A lower bound worked in full for the cyclobutadiene radical anion (C₄H₄⁻), (3e, 3o)

The model geometry is C2h, with these bond lengths in Å: C1–C2, C1–C4, C2–C3, C3–C4 1.45; C1–H1, C3–H3 1.10; C2–H2, C4–H4 1.10. Angles: C4–C1–C2 86°, H1–C1–C2 128°. Dihedrals: C4–C1–C2–C3 0°, H1–C1–C2–C3 about 137°, H2–C2–C1–C4 180°. H is the Coulomb Hamiltonian of 3 electrons in the 3 natural orbitals of a ²Bg CASSCF/cc-pVDZ solution, with 13 inner orbitals (6 ag, 1 bg, 3 au, 3 bu) kept full.

Orbitals (C2h labels; main atomic weights):
1 (bu): π(C–C); C 2p 99%
2 (bg): nonbonding; C2/C4 2p 98%
3 (bu): π*(C–C); C2/C4 2p 49%, C1/C3 2p 46%

With E_pq = Σ_σ a†_pσ a_qσ, and leaving out the constant energy of the nuclei and inner orbitals, H = Σ h_pq E_pq + ½ Σ (pq|rs)(E_pq E_rs − δ_qr E_ps). The integrals below, rounded to whole millihartrees (mEh), define this finite model, whose lower bounds say nothing about the continuum. Those not related to them by permutation symmetry are zero.
h₁₁ = −893, h₂₂ = −653, h₃₃ = −445, h₁₃ = −18
(11|11) = 363, (22|22) = 390, (33|33) = 366, (11|22) = 348, (11|33) = 353, (22|33) = 359
(12|12) = 82, (13|13) = 52, (23|23) = 99
(11|13) = 7, (12|23) = 86, (13|22) = 57, (13|33) = 19

Enclose its lowest doublet energy E by a trial state and a certificate short enough to check.

Energy bounds are rounded outwards (lower ones down, upper ones up), and floors on eigenvalues and the certificate's constant are rounded down. Gaps come from the printed energies.

The determinant Φ with occupations |210⟩ has E₀ = 2h₁₁ + h₂₂ + (11|11) + 2(11|22) − (12|12) = −1462. These orthogonal functions have its spin:
E₃₂E₂₁Φ, with squared norm 2 and coupling to Φ h₁₃ + (11|13) + (12|23) + (13|22) = 132
E₃₁²Φ/2, with coupling to Φ (13|13) = 52, lies −2h₁₁ + 2h₃₃ − (11|11) + (33|33) − 2(11|22) + 2(22|33) + (12|12) − (23|23) = 904 above it
On Φ and these, H − E₀ has the lower triangle [0; 132, 1126; 52, −114, 904]. The coefficients 1, −0.12, −0.07 give E ≤ −1462 − 20.2312/1.0337 ≤ −1481.57. Full CI, which is numerically exact, gives E ≤ −1486.180, so the correlation energy E₀ − E is 24.180 mEh.

On 3 electrons, H is a sum over pairs of K = (h + h′)/2 + v, where h and h′ act on the pair's two electrons and v is their repulsion. A doublet has on average 1.5 singlet and 1.5 triplet pairs. Each costs at least K's lowest eigenvalue for its spin (the D condition). The normalized pair 11 has 2×(−893)/2 + 363 = −530.0, and 12 has (−893 − 653)/2 + 348 ± 82. Here are K's blocks, as rounded lower triangles, each with a floor on its eigenvalues that was proved by exact elimination.
Singlet 11, 13, 22, 33: [−530.0; −2.8, −264.0; 82.0, 121.6, −263.0; 52.0, 14.1, 99.0, −79.0] ≥ −559.2
Singlet 12, 23: [−343.0; 134.0, −91.0] ≥ −401.0
Triplet 12, 23: [−507.0; 38.0, −289.0] ≥ −513.5
Triplet 13: −368.0
So E ≥ −1.5×559.2 − 1.5×513.5 ≥ −1609.1, a gap of 508% of the correlation energy.

Holes give the Q condition. The full shell has the Fock elements F₁₁ = −893 + 363 + 2×348 − 82 + 2×353 − 52 = 738, F₂₂ = −653 + 390 + 2×348 − 82 + 2×359 − 99 = 970, F₃₃ = −445 + 366 + 2×353 − 52 + 2×359 − 99 = 1194 and F₁₃ = 36, and the energy tr(h + F) = 911. Its 3 holes have −F for h and the same repulsion, and form 1.5 singlet and 1.5 triplet pairs.
Singlet 11, 13, 22, 33: [−375.0; −15.6, −561.0; 82.0, 121.6, −580.0; 52.0, 1.4, 99.0, −828.0] ≥ −868.9
Singlet 12, 23: [−424.0; 125.0, −624.0] ≥ −684.1
Triplet 12, 23: [−588.0; 47.0, −822.0] ≥ −831.1
Triplet 13: −665.0
So E ≥ 911 − 1.5×868.9 − 1.5×831.1 = −1639.0, a gap of 632%.

Subtracting squares first does better. Let γ_pq = ⟨E_pq⟩ and Γ_pq,rs = Σ_στ ⟨a†_pσ a†_qτ a_sτ a_rσ⟩ = Γ_qp,sr = Γ_rs,pq in a real state, so that ⟨H⟩ = Σ h_pq γ_pq + ½ Σ (pr|qs) Γ_pq,rs. ‖B‖² is ⟨B†B⟩ summed over any spin components, P†_pq = a†_p↑a†_q↓ + a†_q↑a†_p↓ (one term if p = q), and σ_pq = a†_p σ a_q with Pauli's matrices.
s₁ = ‖P†₁₂ + 0.24P†₂₃‖² = 2.1152 − γ₁₁ − 1.0576γ₂₂ − 0.0576γ₃₃ − 0.48γ₁₃ + Γ₁₂,₁₂ + Γ₁₂,₂₁ + 0.0576Γ₂₃,₂₃ + 0.0576Γ₂₃,₃₂ + 0.48Γ₁₂,₂₃ + 0.48Γ₁₂,₃₂
s₂ = ‖P†₁₁ + 0.85P†₂₂ + 0.09P†₃₃‖² = 1.7306 − γ₁₁ − 0.7225γ₂₂ − 0.0081γ₃₃ + 0.5Γ₁₁,₁₁ + 0.36125Γ₂₂,₂₂ + 0.00405Γ₃₃,₃₃ + 0.85Γ₁₁,₂₂ + 0.09Γ₁₁,₃₃ + 0.0765Γ₂₂,₃₃
s₃ = ‖σ₁₃ − 0.15σ₂₂ − 0.12σ₁₁ − 0.08σ₃₁‖² = 0.0624γ₁₁ + 0.0675γ₂₂ + 3γ₃₃ − 0.72γ₁₃ − 0.0432Γ₁₁,₁₁ − 0.036Γ₁₂,₁₂ − 0.072Γ₁₂,₂₁ − 2.0128Γ₁₃,₁₃ − 1.0064Γ₁₃,₃₁ − 0.0675Γ₂₂,₂₂ + 0.6624Γ₁₁,₁₃ + 0.48Γ₁₁,₃₃ + 0.552Γ₁₂,₂₃ + 0.276Γ₁₂,₃₂
s₄ = ‖P†₂₂ − 0.85P†₁₁ − 0.08P†₃₃‖² = 1.7289 − 0.7225γ₁₁ − γ₂₂ − 0.0064γ₃₃ + 0.36125Γ₁₁,₁₁ + 0.5Γ₂₂,₂₂ + 0.0032Γ₃₃,₃₃ − 0.85Γ₁₁,₂₂ + 0.068Γ₁₁,₃₃ − 0.08Γ₂₂,₃₃

In ⟨H⟩ − 137.1s₁ − 99.9s₂ − 67.1s₃ − 12.7s₄, these coefficients change:
constant: −2.1152×137.1 − 1.7306×99.9 − 1.7289×12.7 ≥ −484.84
γ₁₁: −893 + 137.1 + 99.9 − 0.0624×67.1 + 0.7225×12.7 ≈ −651.01
γ₂₂: −653 + 1.0576×137.1 + 0.7225×99.9 − 0.0675×67.1 + 12.7 ≈ −427.65
γ₃₃: −445 + 0.0576×137.1 + 0.0081×99.9 − 3×67.1 + 0.0064×12.7 ≈ −637.51
γ₁₃: −36 + 0.48×137.1 + 0.72×67.1 = 78.12
Γ₁₁,₁₁: 181.5 − 0.5×99.9 + 0.0432×67.1 − 0.36125×12.7 ≈ 129.86
Γ₁₂,₁₂: 348 − 137.1 + 0.036×67.1 ≈ 213.32
Γ₁₂,₂₁: 82 − 137.1 + 0.072×67.1 ≈ −50.27
Γ₁₃,₁₃: 353 + 2.0128×67.1 ≈ 488.06
Γ₁₃,₃₁: 52 + 1.0064×67.1 ≈ 119.53
Γ₂₂,₂₂: 195 − 0.36125×99.9 + 0.0675×67.1 − 0.5×12.7 ≈ 157.09
Γ₂₃,₂₃: 359 − 0.0576×137.1 ≈ 351.1
Γ₂₃,₃₂: 99 − 0.0576×137.1 ≈ 91.1
Γ₃₃,₃₃: 183 − 0.00405×99.9 − 0.0032×12.7 ≈ 182.55
Γ₁₁,₁₃: 14 − 0.6624×67.1 ≈ −30.45
Γ₁₁,₂₂: 82 − 0.85×99.9 + 0.85×12.7 = 7.88
Γ₁₁,₃₃: 52 − 0.09×99.9 − 0.48×67.1 − 0.068×12.7 ≈ 9.94
Γ₁₂,₂₃: 172 − 0.48×137.1 − 0.552×67.1 ≈ 69.15
Γ₁₂,₃₂: 114 − 0.48×137.1 − 0.276×67.1 ≈ 29.67
Γ₂₂,₃₃: 99 − 0.0765×99.9 + 0.08×12.7 ≈ 92.37
Sharing each, unrounded, among its equal moments gives new integrals, and a new K.
Singlet 11, 13, 22, 33: [−391.29; 6.09, −36.67; 7.88, 121.62, −113.47; 9.94, 54.49, 92.37, −272.40] ≥ −392.13
Singlet 12, 23: [−376.29; 68.94, −90.38] ≥ −392.05
Triplet 12, 23: [−275.75; 0.21, −272.58] ≥ −275.77
Triplet 13: at least −275.74
So E ≥ −484.84 − 1.5×392.13 − 1.5×275.77 = −1486.69, a gap of 2.1%, and with the short trial state −1486.69 ≤ E ≤ −1481.57.

What each square buys, with the weights optimized afresh each time:
square | E ≥ with those up to it | E ≥ with all but it
s₁ | −1511.7 | −1602.1
s₂ | −1492.8 | −1511.4
s₃ | −1487.3 | −1492.5
s₄ | −1486.7 | −1487.3

A semidefinite program over all squares of aa, a†a† and a†a (DQG) certifies −1486.528 (a gap of 1.4%, in 0.01 s). Adding T1 and T2′, the sums of two squares of cubic operators whose three-electron terms cancel, gives −1486.181 (exact but for rounding).